The order of the levels of a Woods–Saxon model of the protons in ¹¹⁰Zr

In the continuum in three dimensions, H = −21∇² + V(r), in MeV and fm, with V(r) = −60/(1 + e^(1.5(r − 6.1))). The spin–orbit term −0.7(ℓ·s)V′/r is added, and so is the field of a uniformly charged ball of radius 6.1, which is 56/r outside it. The parameters are round model values. A level's label starts with its number of radial nodes plus one. In what order do the bound levels come, as 40 spin-½ particles fill them, and how short a proof does each step have?

Bounds are rounded outwards (lower ones down, upper ones up), and each staircase's heights away from the curve that it bounds, sometimes with an extra margin. Gaps between levels come from the printed numbers.

At a fixed energy ε, the reduced radial function obeys w″ = Qw, with Q = ℓ(ℓ + 1)/r² + (U − ε)/21 and U the whole potential. By Sturm's theorem its zeros count the sector's levels below ε, and raising Q can only remove zeros. So a staircase above Q can prove that one level is below ε, and a staircase below Q that the next is above. The table lists consecutive levels from a validated integration, leaving out the deepest, with the running number of states. It then gives the gap to the next level, between the middles of their intervals and relative to the lower one's binding energy, a separating ε, and the fewest steps found for the two staircases, with at most 60 each and round radii.

level | E between | states | gap | ε | steps
1d5/2 | −28.91 and −28.90 | 14 | 8.1% | −27.7 | 23 + 19
1d3/2 | −26.56 and −26.55 | 18 | 4.7% | −25.9 | 43 + 21
2s1/2 | −25.30 and −25.29 | 20 | 14% | −24 | 11 + 9
1f7/2 | −21.78 and −21.77 | 28 | 19% | −20 | 18 + 9
1f5/2 | −17.600 and −17.599 | 34 | 4.2% | – | none found
2p3/2 | −16.868 and −16.867 | 38 | 9.7% | – | none found
2p1/2 | −15.23 and −15.22 | 40 | 7.7% | – | none found
1g9/2 | −14.06 and −14.05 | 50 | 41% | −12 | 16 + 13
2d5/2 | −8.336 and −8.335 | 56 | 8.4% | – | none found
1g7/2 | −7.637 and −7.636 | 64 | – | – | –
In this model the 40 particles close the 2p1/2 shell, at least 1.16 below 1g9/2.

Two of these pairs of staircases are written out below. On a step of height ±k², let a be k times its length. Then y = w′/w becomes k(y + k tanh a)/(k + y tanh a) for +k², and k(y − k tan a)/(k + y tan a) for −k². w starts at zero, and the last step adds a zero if it's entered with y < −k. A wall is an infinitely high step, which starts w at zero or ends the count. Each row gives the radius where a step ends, its height (proved in interval arithmetic), a, the new y and the zeros so far. The proof itself uses unrounded a and y.

For 2s1/2 < −24, ℓ = 0 and ℓ·s = 0, and a staircase above Q must give at least two zeros:
r | height | a | y | zeros
3.8 | −1.05 | 3.894 | 1.095 | 1
4.4 | −0.96 | 0.5879 | 0.2533 | 1
4.7 | −0.87 | 0.2798 | −0.01367 | 1
5 | −0.74 | 0.2581 | −0.2417 | 1
5.3 | −0.56 | 0.2245 | −0.4455 | 1
5.6 | −0.32 | 0.1697 | −0.6270 | 1
5.8 | −0.14 | 0.07483 | −0.7492 | 1
6.1 | 0.16 | 0.1200 | −0.9036 | 1
6.4 | 0.45 | 0.2012 | −1.052 | 1
6.9 | 0.87 | 0.4664 | −1.268 | 1
∞ | 1.41 | – | k ≈ 1.187 | 2

For 1f7/2 > −24, ℓ = 3 and ℓ·s = 3/2, and a staircase below Q must give no zeros:
r | height | a | y | zeros
2.3 | 1.181 | 2.499 | 1.101 | 0
2.9 | 0.329 | 0.3442 | 0.7894 | 0
3.4 | −0.062 | 0.1245 | 0.5429 | 0
3.9 | −0.297 | 0.2725 | 0.3055 | 0
5.3 | −0.428 | 0.9159 | −0.3398 | 0
5.7 | −0.287 | 0.2143 | −0.5294 | 0
6.1 | −0.049 | 0.08854 | −0.6971 | 0
6.7 | 0.289 | 0.3226 | −0.8888 | 0
∞ | 0.844 | – | k ≈ 0.9187 | 0

For 1f7/2 < −20, ℓ = 3 and ℓ·s = 3/2, and a staircase above Q must give at least one zero:
r | height | a | y | zeros
1.4 | wall | – | ∞ | 0
2.05 | 4.862 | 1.433 | 2.471 | 0
2.45 | 1.584 | 0.5034 | 1.598 | 0
2.8 | 0.72 | 0.2970 | 1.194 | 0
3.1 | 0.245 | 0.1485 | 0.9346 | 0
3.4 | −0.041 | 0.06075 | 0.7201 | 0
3.7 | −0.252 | 0.1506 | 0.5288 | 0
3.9 | −0.408 | 0.1277 | 0.4038 | 0
4.2 | −0.487 | 0.2094 | 0.2276 | 0
5 | −0.571 | 0.6045 | −0.2437 | 0
5.3 | −0.476 | 0.2070 | −0.4197 | 0
5.5 | −0.372 | 0.1220 | −0.5400 | 0
5.7 | −0.238 | 0.09757 | −0.6592 | 0
6 | 0.009 | 0.02846 | −0.8183 | 0
6.3 | 0.288 | 0.1610 | −0.9683 | 0
6.7 | 0.654 | 0.3235 | −1.144 | 0
7.6 | 1.188 | 0.9810 | −1.540 | 0
∞ | 1.355 | – | k ≈ 1.164 | 1

For 1f5/2 > −20, ℓ = 3 and ℓ·s = −2, and a staircase below Q must give no zeros:
r | height | a | y | zeros
2.15 | 1.334 | 2.483 | 1.171 | 0
2.75 | 0.326 | 0.3426 | 0.8109 | 0
3.2 | −0.078 | 0.1257 | 0.5675 | 0
3.6 | −0.297 | 0.2180 | 0.3630 | 0
5.1 | −0.447 | 1.003 | −0.3700 | 0
5.5 | −0.244 | 0.1976 | −0.5516 | 0
5.9 | 0.019 | 0.05514 | −0.6978 | 0
6.5 | 0.355 | 0.3575 | −0.8247 | 0
∞ | 0.845 | – | k ≈ 0.9192 | 0